Ground-space overlaps and the gap of a spin-1 chain with a polarized valence bond

On an infinite chain with the spin-1 states |+⟩, |0⟩, |−⟩, Ω has amplitudes ⋯A(s₁)A(s₂)⋯, where
A(+) = [[0,10], [0,0]]
A(0) = [[1,0], [0,−4]]
A(−) = [[0,0], [−1,0]]
In H = Σhᵢ, each h projects 2 adjacent sites on the kernel of their density matrix in Ω. Bound the bulk gap Δ.

All bounds are rounded outwards (lower ones down, upper ones up). Percentages come from the printed bounds.

The entries of A(s₁)A(s₂) give the 2-site states that occur in Ω:
(1,1): −10|+−⟩ + |00⟩
(1,2): −40|+0⟩ + 10|0+⟩
(2,1): 4|0−⟩ − |−0⟩
(2,2): 16|00⟩ − 10|−+⟩
They span 4 of 9 dimensions. Products of length 2 span all 2×2 matrices and 3 sites have exactly 4 zero-energy states. So on any longer stretch those differ only by their end indices, and Ω is the infinite chain's only one.

Lower bounds. Let εₘ be the least nonzero level of m consecutive terms with open ends. Terms more than 1 apart commute, so their products are ≥ 0, and ‖h‖ ≤ 1. Squaring the block and adding its translates, as Knabe did, then gives Δ ≥ (mεₘ − 1)/(m − 1). Gosset and Mozgunov's weights j(m + 1 − j) on the terms give (25/21)(ε₄ − 1/5) at m = 4. A semidefinite program also finds a γ for which H² − γH splits into positive m-term pieces and positive distant products, so Δ ≥ γ.
m | largest matrix | εₘ ≥ | Knabe | Gosset–Mozgunov | unknowns in the program | γ | seconds
2 | 7 | 13/17 | 9/17 | 9/17 | 5 | 0.529 | 0.04
3 | 19 | 0.7040 | 0.556 | 0.561 | 59 | 0.6155 | 0.06
4 | 51 | 0.6763 | 0.5684 | 0.567 | 525 | 0.621015 | 0.3
5 | 141 | 0.6607 | 0.575 | 0.566 | – | not run | 0.07
6 | 393 | 0.6509 | 0.581 | 0.563 | – | not run | 0.4

The transfer map E(X) = ΣA(s)XA(s)ᵀ is [[1,100], [1,16]] on X₁₁,X₂₂ and −4 on X₁₂ (likewise transposed). From (x + 4)³(x − 21) = 0 its top eigenvalue is λ = 21, with left eigenvector L = diag(1, 20) and right R = diag(5, 1). The next in modulus is −4, so the correlation length is 0.603.

Inner products of n-site ground states are entries of Eⁿ, here block by block:
E²: [[101,1700], [17,356]]; 16
E³: [[1801,37300], [373,7396]]; −64
They fix δ = ‖G_XY G_YZ − G_XYZ‖, where G projects on the zero-energy states of adjacent stretches X, Y, Z. Following Fannes, Nachtergaele and Werner, cover the chain by blocks XY of m terms, s = |X| = |Z| sites apart. Each is at least εₘ(1 − G), and those projectors add up to an operator with gap at least 1 − 2δ. Averaging over the s placements gives Δ ≥ (s/m)εₘ(1 − 2δ):
2+1+2 sites: δ ≤ 0.226, Δ ≥ (2/2)·13/17·0.548 ≥ 0.419
2+2+2 sites: δ ≤ 0.0414, Δ ≥ (2/3)·0.7040·0.9172 ≥ 0.430
3+2+3 sites: δ ≤ 0.0366, Δ ≥ (3/4)·0.6763·0.9268 ≥ 0.470
3+3+3 sites: δ ≤ 0.00696, Δ ≥ (3/5)·0.6607·0.98608 ≥ 0.390
4+3+4 sites: δ ≤ 0.00695, Δ ≥ (4/6)·0.6509·0.9861 ≥ 0.427
Nachtergaele's martingale method instead sorts an excitation by the leftmost site Z at which it leaves the ground space. If YZ has n sites and m terms, X is infinite and δ√n < 1, then Δ ≥ εₘ(1 − δ√n)²/m:
∞+2+1 sites: δ ≤ 0.0395, δ√3 ≤ 0.069, Δ ≥ 13/17·0.931²/2 ≥ 0.331
∞+3+1 sites: δ ≤ 0.00755, δ√4 ≤ 0.016, Δ ≥ 0.7040·0.984²/3 ≥ 0.227
∞+4+1 sites: δ ≤ 0.00144, δ√5 ≤ 0.004, Δ ≥ 0.6763·0.996²/4 ≥ 0.167
∞+5+1 sites: δ ≤ 0.000274, δ√6 ≤ 0.001, Δ ≥ 0.6607·0.999²/5 ≥ 0.131
∞+6+1 sites: δ ≤ 0.000053, δ√7 ≤ 0.001, Δ ≥ 0.6509·0.999²/6 ≥ 0.108

One site has density matrix [[4,0,0], [0,13,0], [0,0,4]]/21. A single mode Σₓe^(ikx)(Oₓ − ⟨O⟩)Ω is orthogonal to Ω, so Δ is at most its energy f/S, where f and S are the Fourier sums over all x of ⟨O₀†HOₓ⟩ and of the connected Cₓ = ⟨O₀†Oₓ⟩. Leaving out each O that repeats a bound:
O | ⟨O⟩ | C₀, C₁, C₂ | f | k | S | Δ ≤
Sᶻ | 0 | 8/21, −100/441, 400/9261 | 0.29457 − 0.29457 cos k | π | 16/17 | 0.626
|+⟩⟨+| | 4/21 | 68/441, −16/441, 64/9261 | 0.1473 − (128/7497) cos k | π | 0.2438 | 0.675
|+⟩⟨0| | 0 | 13/21, −16/441, 64/9261 | 0.626 + 0.143 cos k | π | 253/357 | 0.682
|+⟩⟨−| | 0 | 4/21, 0, 0 | 2728/7497 − (128/7497) cos k | 0 | 4/21 | 650/357
|0⟩⟨+| | 0 | 4/21, −16/441, 64/9261 | 34100/157437 − (3200/157437) cos k | π | 100/357 | 373/441
|0⟩⟨0| | 13/21 | 104/441, 4/49, −16/1029 | 0.295 + 0.226 cos k | 2π/3 | 0.176 | 1.04
Optimizing a plane wave of one tensor that replaces the A's on 1, 2, 3, 4, 5 sites (8, 24, 72, 216, 648 parameters, 3 s) gives Δ ≤ 5797/9261, 0.621063, 0.621055, 0.621055, 0.621055 at k = π.

So 0.621015 ≤ Δ ≤ 0.621055, a width of 0.0064% of the upper bound. Overlapping blocks reach 76% of the upper bound, and the martingale method 53%.